Critical couplings of the well r/(1 + r)⁴, from Birman–Schwinger traces

In the continuum in three dimensions, H = −∇² − g v(r) (ħ = 1, mass ½), with v(r) = r/(1 + r)⁴. Bound states with ℓ = 0 appear at couplings g₁ < g₂ < …. Bound the first two from the sums Tₙ = Σⱼ gⱼ⁻ⁿ, then repeat for v multiplied by 1/(1 + r)² and for v multiplied by r/(1 + r).

Bounds are rounded outwards (lower ones down, upper ones up). Percentages come from the printed numbers.

At zero energy the reduced radial function obeys f″ = −g v f. Starting from f(∞) = 1, it is regular when the Jost function D(g), its value at r = 0, vanishes. With y = 1 + r and f = Σ(−g)ⁿfₙ, f₀ = 1, the step from v fₙ to fₙ₊₁ turns y^(−p) into y^(2−p)/((p − 1)(p − 2)). With D = Σ(−g)ⁿdₙ:

v f₀ = 1/y³ − 1/y⁴
f₁ = 1/(2y) − 1/(6y²)
d₁ = 1/2 − 1/6 = 1/3 ≈ 0.3333333
v f₁ = 1/(2y⁴) − 2/(3y⁵) + 1/(6y⁶)
f₂ = 1/(12y²) − 1/(18y³) + 1/(120y⁴)
d₂ = 1/12 − 1/18 + 1/120 = 13/360 ≈ 0.03611111
v f₂ = 1/(12y⁵) − 5/(36y⁶) + 23/(360y⁷) − 1/(120y⁸)
f₃ = 1/(144y³) − 1/(144y⁴) + 23/(10800y⁵) − 1/(5040y⁶)
d₃ = 1/144 − 1/144 + 23/10800 − 1/5040 = 73/37800 ≈ 0.001931217
v f₃ = 1/(144y⁶) − 1/(72y⁷) + 49/(5400y⁸) − 11/(4725y⁹) + 1/(5040y¹⁰)
f₄ = 1/(2880y⁴) − 1/(2160y⁵) + 7/(32400y⁶) − 11/(264600y⁷) + 1/(362880y⁸)
d₄ = 1/2880 − 1/2160 + 7/32400 − 11/264600 + 1/362880 = 781/12700800 ≈ 0.00006149219
d₅ = 2041/1571724000, d₆ ≈ 1.951498×10⁻⁸

Decimals are shown rounded, and later steps use unrounded values. D is the determinant Π(1 − g/gⱼ) of a positive kernel, so T₁ = d₁, T₂ = d₁T₁ − 2d₂, and so on by Newton's identities:

T₂ = 1/9 − 13/180 = 7/180 ≈ 0.03888889
T₃ = 7/540 − 13/1080 + 73/12600 = 127/18900 ≈ 0.006719577
T₄ = 127/56700 − 91/64800 + 73/113400 − 781/3175200 = 979/793800 ≈ 0.001233308
T₅ ≈ 0.0002295497, T₆ ≈ 0.00004288180

Positivity means Tₙ^(−1/n) < g₁ < Tₙ₋₁/Tₙ. By Bonferroni's inequalities, the first zero of D cut off at order n is a lower bound for odd n and an upper one for even n. A validated node count gives 5.345575 < g₁ < 5.345576, and brackets give each printed bound's relative error, from the middle of that interval.

n | Tₙ^(−1/n) | Tₙ₋₁/Tₙ | zero at order n
1 | 3.00 (44%) | none | 3.00 (44%)
2 | 5.07 (5.2%) | 8.58 (61%) | none
3 | 5.299 (0.87%) | 5.79 (8.3%) | 4.95 (7.4%)
4 | 5.3362 (0.18%) | 5.45 (2.0%) | 5.417 (1.3%)
5 | 5.3434 (0.041%) | 5.373 (0.51%) | 5.3402 (0.10%)
6 | 5.34508 (0.0093%) | 5.3531 (0.14%) | 5.34591 (0.0063%)

Four traces also define a 2×2 Ritz problem, (T₁ − gT₂)(T₃ − gT₄) = (T₂ − gT₃)², or g² − (11890/223)g + 57750/223 = 0. Its roots G₁ ≈ 5.4049 and G₂ ≈ 47.913 give g₁ ≤ 5.405, 1.8 times closer than T₃/T₄, and g₂ ≤ 48.0. Taking G₂⁻⁴ ≈ 1.90×10⁻⁷ out of T₄ raises that trace's bound from 5.33620 to g₁ ≥ 5.33640, which removes 2.1% of its error. Taking G₁⁻² ≈ 0.034231 out of T₂ gives g₂ ≥ 14.6, which is 22% below the node count's g₂ ≈ 18.695.

For v multiplied by 1/(1 + r)²:
v f₀ = 1/y⁵ − 1/y⁶
f₁ = 1/(12y³) − 1/(20y⁴)
d₁ = 1/12 − 1/20 = 1/30 ≈ 0.03333333
v f₁ = 1/(12y⁸) − 2/(15y⁹) + 1/(20y¹⁰)
f₂ = 1/(504y⁶) − 1/(420y⁷) + 1/(1440y⁸)
d₂ = 1/504 − 1/420 + 1/1440 = 1/3360 ≈ 0.0002976190
v f₂ = 1/(504y¹¹) − 11/(2520y¹²) + 31/(10080y¹³) − 1/(1440y¹⁴)
f₃ = 1/(45360y⁹) − 1/(25200y¹⁰) + 31/(1330560y¹¹) − 1/(224640y¹²)
d₃ = 1/45360 − 1/25200 + 31/1330560 − 1/224640 = 157/129729600 ≈ 1.210210×10⁻⁶
d₄ ≈ 2.803045×10⁻⁹
T₂ = 1/900 − 1/1680 = 13/25200 ≈ 0.0005158730
T₃ = 13/756000 − 1/100800 + 157/43243200 = 131/12012000 ≈ 0.00001090576
T₄ = 131/360360000 − 13/84672000 + 157/3891888000 − 20771/1852538688000 ≈ 2.391199×10⁻⁷
Then g² − 530.4856g + 22036.96 = 0, so 45.222 ≤ g₁ ≤ 45.44 and, from T₂, 178 ≤ g₂ ≤ 486.

For v multiplied by r/(1 + r):
v f₀ = 1/y³ − 2/y⁴ + 1/y⁵
f₁ = 1/(2y) − 1/(3y²) + 1/(12y³)
d₁ = 1/2 − 1/3 + 1/12 = 1/4 = 0.25
v f₁ = 1/(2y⁴) − 4/(3y⁵) + 5/(4y⁶) − 1/(2y⁷) + 1/(12y⁸)
f₂ = 1/(12y²) − 1/(9y³) + 1/(16y⁴) − 1/(60y⁵) + 1/(504y⁶)
d₂ = 1/12 − 1/9 + 1/16 − 1/60 + 1/504 = 101/5040 ≈ 0.02003968
v f₂ = 1/(12y⁵) − 5/(18y⁶) + 53/(144y⁷) − 91/(360y⁸) + 493/(5040y⁹) − 13/(630y¹⁰) + 1/(504y¹¹)
f₃ = 1/(144y³) − 1/(72y⁴) + 53/(4320y⁵) − 13/(2160y⁶) + 493/(282240y⁷) − 13/(45360y⁸) + 1/(45360y⁹)
d₃ = 1/144 − 1/72 + 53/4320 − 13/2160 + 493/282240 − 13/45360 + 1/45360 = 667/846720 ≈ 0.0007877457
v f₃ = 1/(144y⁶) − 1/(36y⁷) + 203/(4320y⁸) − 2/(45y⁹) + 817/(31360y¹⁰) − 2489/(254016y¹¹) + 661/(282240y¹²) − 1/(3024y¹³) + 1/(45360y¹⁴)
f₄ = 1/(2880y⁴) − 1/(1080y⁵) + 29/(25920y⁶) − 1/(1260y⁷) + 817/(2257920y⁸) − 2489/(22861440y⁹) + 661/(31046400y¹⁰) − 1/(399168y¹¹) + 1/(7076160y¹²)
d₄ ≈ 0.00001836365
T₂ = 1/16 − 101/2520 = 113/5040 ≈ 0.02242063
T₃ = 113/20160 − 101/20160 + 667/282240 = 167/56448 ≈ 0.002958475
T₄ = 167/225792 − 11413/25401600 + 667/3386880 − 2401367/32691859200 ≈ 0.0004137982
Then g² − 70.69636g + 451.2654 = 0, so 7.011 ≤ g₁ ≤ 7.096 and, from T₂, 19.7 ≤ g₂ ≤ 63.7.

In these two cases node counts give g₁ ≈ 45.244 and 7.0226, and g₂ ≈ 215.77 and 25.112, so g₂/g₁ goes from 3.50 to 4.77 and 3.58. Bargmann's 1/T₁ now falls short of g₁ by 34% and 43%, and T₂^(−1/2) by 2.7% and 4.9%.